Bounds from concavity in the extended Hubbard model on the chain at n = 1/3

Spin-½ electrons move on an infinite one-dimensional lattice. The bonds are j–(j+1). Each site has two bonds.

  H = Σ_bonds [−t T_ij + V n_i n_j] + Σ_sites U d_i,

with T_ij = Σ_σ (c†_iσ c_jσ + h.c.), n_i = n_i↑ + n_i↓ and d_i = n_i↑ n_i↓. Here t = 1, V = 0.5 and U = 6. There are n = 1/3 electrons per site, and e is the ground-state energy per site. What do energy bounds at other values of U prove about w = ⟨∂H/∂U⟩ per site, in any ground state at U = 6?

Bounds on e and w are rounded outwards (lower ones down, upper ones up). Gaps come from the printed numbers.

Here w = ⟨d_i⟩, averaged over equivalent terms. The ground state at U = 6 is a trial state at any other U, so e(U) ≤ e(6) + (U − 6)w. A lower bound at a larger U therefore limits w from below, and one at a smaller U from above.

Lower bounds come from Anderson's argument. In a symmetry-averaged state equivalent terms have equal means, so one cell of H − μ Σ n_i has the same mean as any cluster operator h with the same total coefficient for each type of term. That mean is at least the lowest level of h over all particle numbers. The coefficients are optimized on the sites 0 1 2 3, and then on 0 1 2 3 4 5 6 7, there with T_ij and S_i·S_j allowed on further pairs (S_i the spin at i), in 7 s a point. Upper bounds are from matrix-product states of bond dimension up to 56. The gap between the two is given relative to the energy that the upper bound gains over uncorrelated sites, filled at random so as to minimize just the on-site terms.

At U = 6, with sites numbered from 1 as listed, the coefficients on four sites, at μ = −1.11, round to
  h = −0.58(T_12 + T_34)/2 − 0.42 T_23 + 1.66(d_1 + d_4)/2 + 4.34(d_2 + d_3)/2 + 0.29(n_1 n_2 + n_3 n_4)/2 + 0.21 n_2 n_3 + 0.26(n_1 + n_4)/2 + 0.85(n_2 + n_3)/2.
With 0, 1, 2, … electrons the lowest levels are about 0.00, −0.229, −0.231, 0.08, 0.75, 2.00, 3.42, 6.46, 10.22. The proved minimum gives e ≥ −0.2307 − 1.11 × 1/3 = −0.6007. A separate certificate, not shown, has less rounded coefficients, and its own minimum over all particle numbers gives −0.5997.

At U = 12, the coefficients on four sites, at μ = −0.97, round to
  h = −0.58(T_12 + T_34)/2 − 0.42 T_23 + 3.37(d_1 + d_4)/2 + 8.63(d_2 + d_3)/2 + 0.29(n_1 n_2 + n_3 n_4)/2 + 0.21 n_2 n_3 + 0.21(n_1 + n_4)/2 + 0.76(n_2 + n_3)/2.
The levels are about 0.00, −0.266, −0.269, 0.10, 1.05, 3.06, 5.12, 10.09, 15.94. The proved minimum gives e ≥ −0.2689 − 0.97 × 1/3 ≥ −0.5923. A separate certificate with less rounded coefficients gives −0.5906.

The table's other lower bounds, including all those on 8 sites, come from separate certificates that are not shown. Unless stated otherwise, what follows uses the better lower bound in each row.
U | lower bound, 4 sites | lower bound, 8 sites | upper bound | uncorrelated sites | gap
0 | −0.6473 | −0.6215 | – | – | –
1.5 | −0.6245 | −0.5953 | – | – | –
3 | −0.6120 | −0.5818 | −0.5681 | 0.0556 | 2.2%
4.5 | −0.6046 | −0.5740 | – | – | –
6 | −0.5997 | −0.5690 | −0.5554 | 0.0556 | 2.2%
9 | −0.5940 | −0.5631 | – | – | –
12 | −0.5906 | −0.5597 | −0.5465 | 0.0556 | 2.2%
18 | −0.5870 | −0.5562 | – | – | –
24 | −0.5852 | −0.5543 | – | – | –

The chords from U = 6 are:
  to 0: w ≤ (−0.5554 + 0.6215)/6 ≤ 0.012
  to 1.5: w ≤ (−0.5554 + 0.5953)/4.5 ≤ 0.009
  to 3: w ≤ (−0.5554 + 0.5818)/3 ≤ 0.009
  to 4.5: w ≤ (−0.5554 + 0.5740)/1.5 ≤ 0.013
  to 9: w ≥ (−0.5631 + 0.5554)/3 ≥ −0.003
  to 12: w ≥ (−0.5597 + 0.5554)/6 ≥ −0.001
  to 18: w ≥ (−0.5562 + 0.5554)/12 ≥ −0.001
  to 24: w ≥ (−0.5543 + 0.5554)/18 ≥ 0.000
So 0.000 ≤ w ≤ 0.009, from U = 24 and 3. The trial state has 0.003 (uncertified). With four sites the range is −0.002 to 0.016. The short chord to 9 is not the best, and over so small a step the gap 0.0136 amounts to 0.0045 in w. The lower limit adds nothing to the obvious w ≥ 0.

At U = 3 the best chords go to 12 and 0: w ≥ (−0.5597 + 0.5681)/9 ≥ 0.000 and w ≤ (−0.5681 + 0.6215)/3 ≤ 0.018, against 0.007 in the trial state.
At U = 12 the best chords go to 24 and 4.5: w ≥ (−0.5543 + 0.5465)/12 ≥ −0.001 and w ≤ (−0.5465 + 0.5740)/7.5 ≤ 0.004, against 0.001 in the trial state.
These two ranges overlap, so they do not prove that w changes at all. Concavity also fills in the table: e(7.5) is at least the average of −0.5690 and −0.5631, so at least −0.5661, and at most −0.5554 + 1.5 × (0.009) ≤ −0.5419.